The head of the 1 ← 0 band of ¹³³Cs⁹Be

For the ²Σ⁺ state of ¹³³Cs⁹Be, with electron spin ignored, let ρ = r/(3.842 Å) > 0 be the scaled bond length and z = 1 − 1/ρ. At rotational quantum number J, in cm⁻¹,

H_J = 0.1353(−d²/dρ² + J(J + 1)/ρ²) + V, V = 27220z² − 52700z³ − 14800z⁴ − 5700z⁵ + 500000z⁶.

The constant B = 0.1353 belongs to the reduced mass 8.4399 u. V was fitted to B3LYP/def2-TZVPP energies from 3.39 to 4.78 Å (rms error 0.4 cm⁻¹ about its unrounded minimum) and made to keep a single well outside that range; the rounded numbers define H_J.

Its eigenvalues are E(v, J), v = 0, 1, …. The R branch has lines R(J) = E(1, J + 1) − E(0, J). Find a J at which they stop rising and turn back, and prove it. All claims are about this model, not about experiment.

Bounds, including derived ones, are rounded outwards (lower ones down, upper ones up). Widths come from the rounded bounds, not all of which are printed.

An uncertified grid solution has rotational constants B₀ = 0.133955 and B₁ = 0.131210. With m = J + 1 the lines are then near 116.85 + 0.265165m − 0.002745m², highest at J ≈ 47.3. The centrifugal term −4Dm³, with D = 0.1353²/27220 = 6.73×10⁻⁷, moves this to 44.3, and the grid's own lines peak at J = 43. A proof needs opposite signs for

R(43) − R(42) = E(1, 44) − E(1, 43) − E(0, 43) + E(0, 42),
R(44) − R(43) = E(1, 45) − E(1, 44) − E(0, 44) + E(0, 43).

Upper bounds alone decide neither. Sharp lower bounds up to v = 1 need a rough one on v = 2. Sturm's theorem gives V ≥ 13500(z + 0.004)² − 1 on z < 1. This Kratzer potential has the exact levels 13500·1.004²·(1 − g/n²) − 1, with g = 13500/0.1353 = 99778.2705 and n = v + ½ + √(g + (J + ½)²). Hence E(2, 42) ≥ 448.2 (n = 321.223266), E(2, 43) ≥ 459.2 (n = 321.358151), E(2, 44) ≥ 470.5 (n = 321.496114) and E(2, 45) ≥ 482 (n = 321.637150).

At J = 44, the 2 functions ρ^(426.3 + k) exp(−417ρ), k = 0, 1, have Ritz values θ = 322.69, 434.21, rounded up. The residuals (H − θᵢ)φᵢ of the Ritz vectors have the Gram matrix

G ≈ [27.19, −15.50; −15.50, 97.30].

The distances to 470.5 are d = 147.8, 36.29. Lehmann's lower bounds are the eigenvalues of the matrix form of Temple's formula,

θᵢδᵢⱼ − Gᵢⱼ/√(dᵢdⱼ) ≈ [322.50, 0.21; 0.21, 431.52],

namely E(0, 44) ≥ 322.50 and E(1, 44) ≥ 431.52.

The table's first two rows take their upper bounds from ρ^426.3 to ρ^427.3, times exp(−417ρ), and each later row adds one power at either end. Widths of enclosures are relative to 2B = 0.2706, the spacing of lines near the band's origin. Bounds that are not printed are kept to 7 decimals. Lehmann's times leave out optimizing the Kratzer potential and the exponents.

lower bounds | width of E(0, 44) | width of E(1, 44) | R(43) − R(42) | R(44) − R(43) | time
Kratzer | 6330% | 16900% | [−63, 63] | [−63, 63] | 300 ms
Lehmann, 2 functions | 70% | 994% | [−2.9, 2.9] | [−3.0, 2.9] | 20 ms
Lehmann, 4 functions | 2.0% | 938% | [−2.6, 2.6] | [−2.6, 2.6] | 30 ms
Lehmann, 6 functions | 0.26% | 6.3% | [−0.017, 0.020] | [−0.024, 0.012] | 30 ms
Lehmann, 8 functions | 0.0016% | 0.48% | [−0.0005, 0.0021] | [−0.0076, −0.0047] | 40 ms
Lehmann, 10 functions | 3.7×10⁻⁵% | 0.030% | [0.00080, 0.00097] | [−0.00617, −0.00599] | 40 ms
Lehmann, 12 functions | 3.7×10⁻⁵% | 0.00033% | [0.0008841, 0.0008860] | [−0.0060762, −0.0060739] | 50 ms

Both signs are first decided with 10 functions. The last row gives

J | E(0, J) | E(1, J + 1) | R(J)
42 | [299.7588400, 299.7588401] | [422.6142696, 422.6142704] | [122.8554295, 122.8554304]
43 | [311.0580793, 311.0580794] | [433.9143939, 433.9143948] | [122.8563145, 122.8563155]
44 | [322.6092756, 322.6092757] | [445.4595150, 445.4595162] | [122.8502393, 122.8502406]

So the R branch of ¹³³Cs⁹Be turns back at J = 43, about 6.01 cm⁻¹ above the band's origin. The rigid estimate 47.3 is 4 lines too late, and the corrected one, 44.3, is 1 line too late.

Gaps and ratios use the printed bounds unless stated. Intermediate decimals and uncertified values are each rounded from full precision.